Magnetization curves of an Ising model on the Shastry–Sutherland lattice, with J₁, J₂, J₄, J₅ and J₆

The infinite Shastry–Sutherland lattice has sites (1,−2), (−2,−1), (2,1), (−1,2), repeated with periods (6,0) and (0,6), with metric R² = x² + y². Each site has a spin σ = ±1, and H = Σ J σᵢσⱼ, counting each pair once, with couplings labelled by symmetry class.

class | R² | example | pairs per site
1 | 8 | (4,−1) to (2,1) | 1/2
2 | 10 | (2,1) to (−1,2) | 2
4 | 32 | (1,−2) to (5,2) | 1/2
5 | 34 | (1,−2) to (−4,1) | 2
6 | 36 | (−4,1) to (2,1) | 2

Bound the least energy per site E₀ at each magnetization M from 0 to 1, for (J₁, J₂, J₄, J₅, J₆) = (6, 3, 2, −7, 1), (−5, 5, 1, 1, 4), (12, 9, −3, 3, 1) and (10, 9, 2, 1, 2).

With spatial averages M = ⟨σ⟩ and C = ⟨σᵢσⱼ⟩, the energy per site is E = (1/2)J₁C₁ + 2J₂C₂ + (1/2)J₄C₄ + 2J₅C₅ + 2J₆C₆. An inequality that holds in every state of a small cluster can be averaged over all the cluster's symmetry images. That makes it a linear constraint on these moments in any configuration, periodic or not. Below, a, b, c, … are the values on a cluster's sites, in order, and brackets give the classes of their pairs. Coexisting domains of two structures attain the chord between their points (M, E). Kanamori's method proves a chord to be E₀ by writing E minus the chord as a sum of nonnegative terms.

For (6, 3, 2, −7, 1), E = 3C₁ + 6C₂ + C₄ − 14C₅ + 2C₆. A search of periodic cells suggests these structures, with moments (M, C₁, C₂, C₄, C₅, C₆):
I: σ = −1 only where y ≡ 1, 4, 8, 11 mod 12 (8-site cell); (0, 0, −1/2, 0, 1/2, 0); E = −10
II: σ = −1 only where y ≡ 0, 2 mod 5 (20-site cell); (1/5, 1/5, −1/5, −3/5, 3/5, 1/5); E = −46/5
III: σ = −1 only at (5,−4), (−2,−1), (2,1), (7,4), with periods (12,0), (0,12) (16-site cell); (1/2, 0, 0, 0, 1/2, 0); E = −7
IV: σ = +1 everywhere; (1, 1, 1, 1, 1, 1); E = −2

On the triangle a (1,−2), b (−4,1), c (1,4) [ab, bc in class 5; ac in 6], ⟨(a−b+c)²⟩ = 3 − 4C₅ + 2C₆ ≥ 1, as the sum is odd, so L₁ = 1 − 2C₅ + C₆ ≥ 0.
On the triangle a (1,−2), b (2,1), c (5,2) [ab, bc in 2; ac in 4], (a+b+c)² ≥ 1 gives L₂ = 1 + 2C₂ + C₄ ≥ 0.
On (4,−1), (−1,2), (1,4) [bc in 1; ab, ac in 5], (b+c−a)² ≥ 1 gives L₃ = 1 + C₁ − 2C₅ ≥ 0.
On a (4,−1), b (2,1), c (−1,2), d (1,4) [ab, cd in 1; bc, bd in 2; ac, ad in 5], ⟨(b+c+d−a−1)²⟩ = 5 − 4M + 4C₂ − 4C₅ ≥ 1, so L₄ = 1 − M + C₂ − C₅ ≥ 0.
Chord I–II is exact, as E − (4M − 10) = 2L₁ + L₂ + 3L₃ + 4L₄ ≥ 0.
On (1,−2), (5,2) [in class 4], L₅ = ⟨(1−a)(1−b)⟩ = 1 − 2M + C₄ ≥ 0.
On the rhombus a (1,−2), b (4,−1), c (2,1), d (5,2) [bc in 1; ab, ac, bd, cd in 2; ad in 4], ⟨(a+b+c+d−1)²⟩ = 5 − 8M + 2C₁ + 8C₂ + 2C₄ ≥ 1, so L₆ = 2 − 4M + C₁ + 4C₂ + C₄ ≥ 0.
Chord II–III is exact, as E − ((22/3)M − 32/3) = 2L₁ + (8/3)L₃ + (14/3)L₄ + (2/3)L₅ + (1/3)L₆ ≥ 0.
On (4,−1), (2,1) [in class 1], L₇ = ⟨(1−a)(1−b)⟩ = 1 − 2M + C₁ ≥ 0.
Chord III–IV is exact, as E − (10M − 12) = 2L₁ + 2L₃ + 6L₄ + L₅ + L₇ ≥ 0.

So in a field, with energy E − hM, M = 0 for 0 < h < 4, M = 1/5 for 4 < h < 22/3, M = 1/2 for 22/3 < h < 10 and M = 1 for h > 10. A linear program at fixed M also bounds E₀, starting from the range that the one-site moment leaves each term alone (Fréchet's inequalities). The table gives its bound at the M of I, II and III as larger clusters are admitted, and the worst gap there, relative to the 10 by which I beats a random arrangement with the same M, which has E = 0.

M | 0 | 1/5 | 1/2 | gap
each term alone (Fréchet) | −26 | −106/5 | −14 | 160%
plus L on ≤ 3 sites | −14 | −62/5 | −9 | 40%
plus L on ≤ 4 sites | −10 | −46/5 | −7 | 0

For (−5, 5, 1, 1, 4), E = −(5/2)C₁ + 10C₂ + (1/2)C₄ + 2C₅ + 8C₆. The candidates are:
V: σ = −1 only where x − y ≡ 1 mod 4 (8-site cell); (0, 1, 0, 1, 0, −1); E = −10
VI: σ = −1 only where x − y ≡ 0, 3, 7, 8, 10, 11 mod 15 (20-site cell); (1/5, 3/5, −1/5, 1/5, 1/5, −3/5); E = −39/5
VII: σ = −1 only where x − y ≡ 0, 1, 8 mod 9 (12-site cell); (1/3, 1/3, −1/3, 1/3, 1/3, −1/3); E = −6
VIII: σ = −1 only where x − y ≡ 1, 5, 15 mod 24 (16-site cell); (1/2, 1, 0, 1/2, 0, 0); E = −9/4
IX: σ = −1 only at (−7,−4), (−5,−2), (4,−1), (2,1), (10,5), (8,7), (−1,8), (1,10), with periods (18,0), (0,18) (36-site cell); (5/9, 1, 1/9, 1/9, 1/9, 1/9); E = −2/9
IV: M = 1, E = 18

On (4,−1), (2,1), (−1,2) [ab in 1; bc in 2; ac in 5], (b+c−a)² ≥ 1 gives L₈ = 1 − C₁ + C₂ − C₅ ≥ 0.
On (1,−2), (2,1), (1,4) [ab, bc in 2; ac in 6], (a+b+c)² ≥ 1 gives L₉ = 1 + 2C₂ + C₆ ≥ 0.
On a (1,−2), b (−4,1), c (2,1), d (1,4) [ac, cd in 2; ab, bd in 5; ad, bc in 6], ⟨(a+b+c+d−1)²⟩ = 5 − 8M + 4C₂ + 4C₅ + 4C₆ ≥ 1, so L₁₀ = 1 − 2M + C₂ + C₅ + C₆ ≥ 0.
On a (1,−2), b (4,−1), c (2,1), d (−1,2), e (5,2), f (1,4), add these lines, whose means follow the arrows:
  b − (a + c + d + e + f) → −4M
  −(bc + df) → −2C₁
  ac + cd + ce + cf − (ab + be) → 2C₂
  ae → C₄
  −(bd + bf) → −2C₅
  2(af + de) → 4C₆
Over 2⁶ states the least sum is −5, so L₁₁ = 5 − 4M − 2C₁ + 2C₂ + C₄ − 2C₅ + 4C₆ ≥ 0.
Chord V–VI is exact, as E − (11M − 10) = (3/2)L₈ + (3/2)L₉ + (9/2)L₁₀ + (1/2)L₁₁ ≥ 0.
On a (1,−2), b (2,1), c (−1,2), d (5,2), e (1,4), add:
  −(c + e) − 2(a + b + d) → −8M
  −2ce → −2C₁
  2(ab + bd) + bc + be → 6C₂
  2ad → 2C₄
  2(ae + cd) → 4C₆
Over 2⁵ states the least sum is −6, so L₁₂ = 3 − 4M − C₁ + 3C₂ + C₄ + 2C₆ ≥ 0.
Chord VI–VII is exact, as E − ((27/2)M − 21/2) = (7/8)L₁ + 2L₈ + (3/8)L₉ + (23/4)L₁₀ + (1/2)L₁₂ ≥ 0.
On (−4,1), (2,1) [in class 6], L₁₃ = ⟨(1−a)(1−b)⟩ = 1 − 2M + C₆ ≥ 0.
On (2,1), (−1,2) [in class 2], L₁₄ = ⟨(1−a)(1−b)⟩ = 1 − 2M + C₂ ≥ 0.
On a (1,−2), b (−2,−1), c (4,−1), d (−1,2), e (5,2), f (1,4), g (−2,5), add:
  −(d + g) − 3(e + f) − 4(a + b + c) → −20M
  −df → −C₁
  2(ab + ac + ce) + bd + fg → 8C₂
  2ae → 2C₄
  2cf + bf → 3C₅
  2(af + bc) + bg + de → 6C₆
  be − eg → 0, in a further class 7, with R² = 58
Over 2⁷ states the least sum is −10, so L₁₅ = 10 − 20M − C₁ + 8C₂ + 2C₄ + 3C₅ + 6C₆ ≥ 0.
Chord VII–VIII is exact, as E − ((45/2)M − 27/2) = (9/4)L₈ + (7/2)L₁₀ + 3L₁₃ + (9/4)L₁₄ + (1/4)L₁₅ ≥ 0.
On (1,−2), (−4,1) [in class 5], L₁₆ = ⟨(1−a)(1−b)⟩ = 1 − 2M + C₅ ≥ 0.
Chord VIII–IX is exact, as E − ((73/2)M − 41/2) = (13/2)L₁₃ + 8L₁₄ + (1/4)L₁₅ + (5/4)L₁₆ + (9/4)(1 − C₁) ≥ 0.
Chord IX–IV is exact, as E − (41M − 23) = (1/2)L₅ + 8L₁₃ + 10L₁₄ + 2L₁₆ + (5/2)(1 − C₁) ≥ 0.
So M = 0 for 0 < h < 11, M = 1/5 for 11 < h < 27/2, M = 1/3 for 27/2 < h < 45/2, M = 1/2 for 45/2 < h < 73/2, M = 5/9 for 73/2 < h < 41 and M = 1 for h > 41. At M = 0 the linear program's bound, with Fréchet's inequalities always kept, drops from −10 to −54/5 without L₉, −25/2 without L₁₀ and −21/2 without L₁₁. No other single L matters there.

For (12, 9, −3, 3, 1), E = 6C₁ + 18C₂ − (3/2)C₄ + 6C₅ + 2C₆. The candidates are:
X: σ = −1 only where x ≡ 1 mod 2 (4-site cell); (0, 1, −1, 1, −1, 1); E = −35/2
XI: σ = −1 only where y ≡ 1, 5 mod 9 (12-site cell); (1/3, −1/3, −1/3, 1, 1/3, 1/3); E = −41/6
XII: σ = −1 only where y ≡ 1 mod 4 (8-site cell); (1/2, 0, 0, 1, 0, 1/2); E = −1/2
XIII: σ = −1 only where x − y ≡ 1, 2 mod 9 (12-site cell); (2/3, 1/3, 1/3, 1, 1/3, 1/3); E = 55/6
IV: M = 1, E = 61/2

On the sites of L₄, ⟨(a+b+c+d−1)²⟩ = 5 − 8M + 4C₁ + 4C₂ + 4C₅ ≥ 1, so L₁₇ = 1 − 2M + C₁ + C₂ + C₅ ≥ 0.
On a (−4,1), b (2,1), c (−1,2), d (1,4) [cd in 1; ac, bc, bd in 2; ad in 5; ab in 6], ⟨(a+b+c+d−1)²⟩ = 5 − 8M + 2C₁ + 6C₂ + 2C₅ + 2C₆ ≥ 1, so L₁₈ = 2 − 4M + C₁ + 3C₂ + C₅ + C₆ ≥ 0.
Chord X–XI is exact, as E − (32M − 35/2) = 8L₁₄ + 4L₁₇ + 2L₁₈ + (3/2)(1 − C₄) ≥ 0.
On (1,−2), (−1,2), (5,2) [ab in a further class 3, with R² = 20; ac in 4; bc in 6], (b+c−a)² ≥ 1 gives 1 − C₄ + C₆ − C₃ ≥ 0. On a (1,−2), b (4,−1), c (2,1), d (−1,2), e (1,4) [bc, de in 1; ab, ac, cd, ce in 2; ad in 3; bd, be in 5; ae in 6], ⟨(a+b+c+d+e−2)²⟩ = 9 − 20M + 4C₁ + 8C₂ + 4C₅ + 2C₆ + 2C₃ ≥ 1, so 4 − 10M + 2C₁ + 4C₂ + 2C₅ + C₆ + C₃ ≥ 0. Adding these two cancels C₃ and leaves L₁₉ = 5 − 10M + 2C₁ + 4C₂ − C₄ + 2C₅ + 2C₆ ≥ 0.
Chord XI–XII is exact, as E − (38M − 39/2) = 10L₁₄ + 4L₁₇ + L₁₉ + (1/2)(1 − C₄) ≥ 0.
On a (1,−2), b (−2,−1), c (4,−1), d (2,1), e (−1,2), f (5,2), g (1,4), add:
  −3(a + b + c + d + e + g) → −18M
  cd + eg → 2C₁
  ab + ac + ad + be + de + dg → 6C₂
  −2af → −2C₄
  bg + ce + cg → 3C₅
  2ef + ag + bc → 4C₆
  bd − ae → 0, in class 3
Over 2⁷ states the least sum is −9, so L₂₀ = 9 − 18M + 2C₁ + 6C₂ − 2C₄ + 3C₅ + 4C₆ ≥ 0.
Chord XII–XIII is exact, as E − (58M − 59/2) = 5L₇ + 15L₁₄ + (9/2)L₁₆ + (1/2)L₂₀ + (1/2)(1 − C₄) ≥ 0.
Chord XIII–IV is exact, as E − (64M − 67/2) = 6L₇ + 2L₁₃ + 18L₁₄ + 6L₁₆ + (3/2)(1 − C₄) ≥ 0.
So M = 0 for 0 < h < 32, M = 1/3 for 32 < h < 38, M = 1/2 for 38 < h < 58, M = 2/3 for 58 < h < 64 and M = 1 for h > 64.

For (10, 9, 2, 1, 2), E = 5C₁ + 18C₂ + C₄ + 2C₅ + 4C₆. The candidates are:
X: M = 0, E = −10
XIV: σ = −1 only at (10,−7), (−4,−5), (5,−4), (1,−2), (−2,−1), (10,−1), (2,1), (8,1), (−1,2), (−5,4), (4,5), (8,7), (−7,8), (−1,8), (1,10), (7,10), with periods (18,0), (0,18) (36-site cell); (1/9, −1/3, −1/3, 1/9, 1/9, −1/3); E = −26/3
XV: σ = −1 only where 4x + 3y ≡ 1, 2, 4, 20, 22, 23, 26, 28 mod 30 (20-site cell); (1/5, −1/5, −2/5, 3/5, 1/5, 0); E = −36/5
XI: M = 1/3, E = −14/3
XVI: σ = −1 only where 4x + 3y ≡ 1, 2, 4, 5, 8, 28 mod 30 (20-site cell); (2/5, −1/5, −1/5, 3/5, 2/5, 0); E = −16/5
XVII: σ = −1 only at (−2,−19), (5,−16), (−5,−14), (1,−14), (8,−11), (−1,−10), (4,−7), (10,−7), (−4,−5), (7,−2), (−2,−1), (2,1), (−7,2), (4,5), (−4,7), (8,7), (1,10), (10,11), (−1,14), (5,14), (−5,16), (2,19), (−7,20), (7,22), with periods (18,0), (0,42) (84-site cell); (3/7, −1/7, −1/7, 3/7, 1/3, −1/21); E = −50/21
XVIII: σ = −1 only where x + y ≡ 1, 11 mod 12 (8-site cell); (1/2, 0, 0, 0, 0, 0); E = 0
IV: M = 1, E = 30

On (2,1), (−1,2), (1,4) [bc in 1; ab, ac in 2], (a+b+c)² ≥ 1 gives L₂₁ = 1 + C₁ + 2C₂ ≥ 0.
Chord X–XIV is exact, as E − (12M − 10) = L₆ + 2L₉ + 2L₁₈ + 2L₂₁ ≥ 0.
On the sites of L₁₁, add:
  −(a + b + c + d + e + f) → −6M
  bc + df → 2C₁
  ab + ac + be + cd + ce + cf → 6C₂
  af + de → 2C₆
Over 2⁶ states the least sum is −4, so L₂₂ = 2 − 3M + C₁ + 3C₂ + C₆ ≥ 0.
On a (2,−5), b (−1,−4), c (−5,−2), d (1,−2), e (−2,−1), f (4,−1), g (−4,1), k (2,1), l (−1,2), m (5,2), o (1,4), p (−2,5), add:
  −3(a + b + c + f + g + m + o + p) − 4(d + e + k + l) → −40M
  3(bd + eg + fk + lo) → 12C₁
  5(de + dk + el + kl) + 3(ab + ad + be + ce + cg + df + fm + gl + km + ko + lp + op) → 56C₂
  bk + dg + eo + fl → 4C₅
  3(ak + cd + ep + lm) + bl + do + ef + gk → 16C₆
Over 2¹² states the least sum is −32, so L₂₃ = 8 − 10M + 3C₁ + 14C₂ + C₅ + 4C₆ ≥ 0.
Chord XIV–XV is exact, as E − ((33/2)M − 21/2) = L₆ + (3/2)L₁₈ + (1/2)L₂₁ + (1/2)L₂₂ + (1/2)L₂₃ ≥ 0.
On a (1,−2), b (−2,−1), c (4,−1), d (2,1), e (−1,2), f (5,2), g (1,4), k (−2,5), add:
  −(a + b + c + d + e + f + g + k) → −8M
  cd + eg → 2C₁
  ab + ac + ad + be + cf + de + df + dg + ek + gk → 10C₂
  bk + ef → 2C₆
Over 2⁸ states the least sum is −6, so L₂₄ = 3 − 4M + C₁ + 5C₂ + C₆ ≥ 0.
Chord XV–XI is exact, as E − (19M − 11) = L₆ + 2L₁₈ + L₂₂ + L₂₄ ≥ 0.
Chord XI–XVI is exact, as E − (22M − 12) = L₆ + 2L₁₄ + 2L₁₈ + 2L₂₂ ≥ 0.
On a (−1,−4), b (5,−4), c (7,−2), d (−2,−1), e (2,1), f (−1,2), g (1,4), k (7,4), l (−2,5), m (4,5), add:
  −(a + b + c + e + k) − 2(d + m) − 3(f + g + l) → −18M
  2fg + bc → 3C₁
  2(fl + gl) + ad + df + ef + eg + gm + km → 10C₂
  el → C₄
  dg + fm − (ae + be + ce + ek) → −2C₅
  ab + ck + dl + lm → 4C₆
Over 2¹⁰ states the least sum is −10, so L₂₅ = 10 − 18M + 3C₁ + 10C₂ + C₄ − 2C₅ + 4C₆ ≥ 0.
Chord XVI–XVII is exact, as E − ((86/3)M − 44/3) = (2/3)L₆ + (2/3)L₇ + 4L₁₄ + (8/3)L₁₈ + (1/3)L₂₅ ≥ 0.
Chord XVII–XVIII is not proved: E − ((100/3)M − 554/33) = (29/33)L₆ + (50/33)L₇ + (14/11)L₁₃ + (72/11)L₁₄ + (74/33)L₁₈ + (4/33)L₂₅ ≥ 0 falls 4/33 short, at moments (5/11, −1/11, −1/11, 3/11, 3/11, −1/11) for which no structure was found.
Chord XVIII–IV is exact, as E − (60M − 30) = L₅ + 5L₇ + 4L₁₃ + 18L₁₄ + 2L₁₆ ≥ 0.
So M = 0 for 0 < h < 12, M = 1/9 for 12 < h < 33/2, M = 1/5 for 33/2 < h < 19, M = 1/3 for 19 < h < 22, M = 2/5 for 22 < h < 86/3 and M = 1 for h > 60. This leaves out the structures next to an unproved chord. At M = 0 the linear program's bound drops from −10 to −21/2 without L₉ and −32/3 without L₂₁. No other single L matters there.

The searches whose results were kept took 2 s.